Is there a complete gap above band 2 of a square lattice with plane group p4?

An atom in the infinite continuum has H = −∇² + V with

V = −(cos x + cos y) + 2 cos x cos y − 0.6 [cos(2x − y) + cos(x + 2y)].

Lengths are in units of a/2π and energies of (2πħ/a)²/2m, for a square of side a. Reciprocal vectors G = (h, j) have integer entries, and |G|² = h² + j². Bound Δ = min E₃(k) − max E₂(k), over the whole Brillouin zone of the primitive cell.

Bounds are rounded outwards (lower ones down, upper ones up), and squared distances are rounded up. Percentages and bounds on Δ come from the printed numbers, unless marked “before rounding” or “by slope”.

Term by term V ≥ −(1×2 + 2×1 + 0.6×2) = −5.2, and subdividing the cell proves V ≥ v = −2.05. Treated as separate oscillators (uncertified), the wells give no gap above band 2, to the digits shown.

well at (in units of π) | per primitive cell | V | curvatures κ | quanta √(2κ) | lowest level
(0.15, 0.88) | 4 | −2.05 | 0.911, 4.51 | 1.35, 3.00 | 0.13
(0, 0) | 1 | −1.20 | 2.00, 2.00 | 2.00, 2.00 | 0.80

Symmetry and time reversal leave 1/4 of the zone, a triangle with corners Γ = (0, 0), M = (1/2, 1/2) and M′ = (1/2, −1/2), where |k|² ≤ 1/2. Plane waves up to a cutoff give upper bounds. On the rest H(k) ≥ d(G) = (|G| − |k|max)² − 2.05. If every d exceeds 0.7, subtracting Σ V|G⟩⟨G|V/(d − 0.7) over them (Schur) gives a lower matrix, whose levels below 0.7 are lower bounds at every k. Where a coarse search puts the edges, the two matrices give:

G² up to | waves | least d | E₂ at Γ | E₃ at M
2 | 9 | (√4 − 0.707)² − 2.05 ≈ −0.4 | ≤ −0.044, no lower bound | ≤ −0.015, no lower bound
5 | 21 | (√8 − 0.707)² − 2.05 ≈ 2.5 | [−0.244, −0.145] | [−0.098, −0.051]
13 | 45 | (√16 − 0.707)² − 2.05 ≈ 8.8 | [−0.17042, −0.16976] | [−0.07001, −0.06977]
29 | 97 | (√32 − 0.707)² − 2.05 ≈ 22.5 | [−0.170117, −0.170115] | [−0.069921, −0.069919]

With 97 waves, the symmetry points and corners show that Δ ≤ −0.069 + 0.171 = 0.102:

k | levels for V = 0 | lower bands, roughly | E₂ | E₃
Γ | 0, 1 (×4) | −0.61 | [−0.171, −0.170] | [0.622, 0.623]
X = (1/2, 0) | 1/4 (×2), 5/4 (×4) | −0.48 | [−0.366, −0.365] | [0.353, 0.354]
M | 1/2 (×4) | −0.36 | [−0.356, −0.355] | [−0.070, −0.069]

In between, use that H(k) − |k|² is affine in k. Cut the domain into six cells and freeze the two lowest states of each centre. Their top Ritz value is at least E₂ and convex in k, so the corners prove E₂ ≤ −0.101:

corners | top Ritz value there
Γ, (1/4, 0), (1/4, −1/4) | −0.101, −0.216, −0.231
Γ, (1/4, 1/4), (1/4, 0) | −0.101, −0.231, −0.216
(1/4, −1/4), (1/2, 0), M′ | −0.231, −0.286, −0.262
(1/4, 0), (1/4, 1/4), (1/2, 0) | −0.230, −0.213, −0.329
(1/4, 0), (1/2, 0), (1/4, −1/4) | −0.230, −0.329, −0.212
(1/4, 1/4), M, (1/2, 0) | −0.231, −0.263, −0.286

For E₃, cut the domain afresh, and in each cell add to the lower matrix a large multiple of the projector on the centre's two lowest states. That has rank two, so the least eigenvalue μ is still at most E₃. For any point c, μ − |k − c|² is concave in k, so its least value at the corners bounds the whole cell. With rounded entries this gives E₃ ≥ −0.120:

corners | μ there | c | squared distance to c | least difference
Γ, (1/4, 1/4), (1/2, 0) | 0.508, 0.196, 0.304 | (0.27, 0.23) | 0.126, 0.001, 0.106 | 0.195
Γ, (1/2, 0), (1/4, −1/4) | 0.511, 0.290, 0.191 | (0.28, −0.22) | 0.127, 0.097, 0.002 | 0.189
(1/4, −1/4), (1/2, −1/4), M′ | 0.194, 0.089, −0.120 | M′ | 0.125, 0.063, 0 | −0.120
(1/4, −1/4), (1/2, 0), (1/2, −1/4) | 0.160, 0.339, 0.106 | (0.48, −0.25) | 0.053, 0.063, 0.001 | 0.105
(1/4, 1/4), (1/2, 1/4), (1/2, 0) | 0.159, 0.105, 0.349 | (0.48, 0.25) | 0.053, 0.001, 0.063 | 0.104
(1/4, 1/4), M, (1/2, 1/4) | 0.191, −0.119, 0.090 | M | 0.125, 0, 0.063 | −0.119

Conversely, E₂ ≥ −0.1701164 at Γ and E₃ ≤ −0.0699192 at M, so Δ ≤ 0.1001972. The slack is the distance to that, as a share of its size. Now bisect the worst cell repeatedly, each half keeping its parent's bound if that is better. Here the corner values and distances aren't rounded. For comparison, the last column uses only that √(E + 2.05) has slope at most 1 in k, with at least as many cells.

cells | max E₂ ≤ | min E₃ ≥ | Δ ≥ | slack | time | Δ ≥, by slope
1 + 1 | 0.033 | −0.414 | −0.447 | 546% | 8 ms | −2.366
6 + 6 | −0.101 | −0.120 | −0.019 | 119% | 57 ms | −0.886
24 + 24 | −0.16995 | −0.07013 | 0.09982 | 0.38% | 0.2 s | −0.257
100 + 100 | −0.1701154 | −0.0699202 | 0.1001952 | 0.0020% | 0.98 s | −0.008

So 0.1001952 ≤ Δ ≤ 0.1001972, and the gap is complete. Before rounding, the cutoff's uncertainty in the two levels behind the upper bound makes up nearly all of this interval. Discarding the cells whose bounds rule them out puts the maximum within 0.002 of Γ and the minimum within 0.00098 of M, up to symmetry, so the gap is indirect.

The same proof at other depths gives:

V scaled by | max E₂ | min E₃ | Δ
0.25 | [0.736, 0.737] | [0.369, 0.371] | [−0.368, −0.365]
0.5 | [0.449, 0.451] | [0.231, 0.232] | [−0.220, −0.217]
0.75 | [0.146, 0.147] | [0.084, 0.085] | [−0.063, −0.061]
1 | [−0.1701164, −0.1701154] | [−0.0699202, −0.0699192] | [0.1001952, 0.1001972]

The gap opens between 0.75 and 1 times this depth.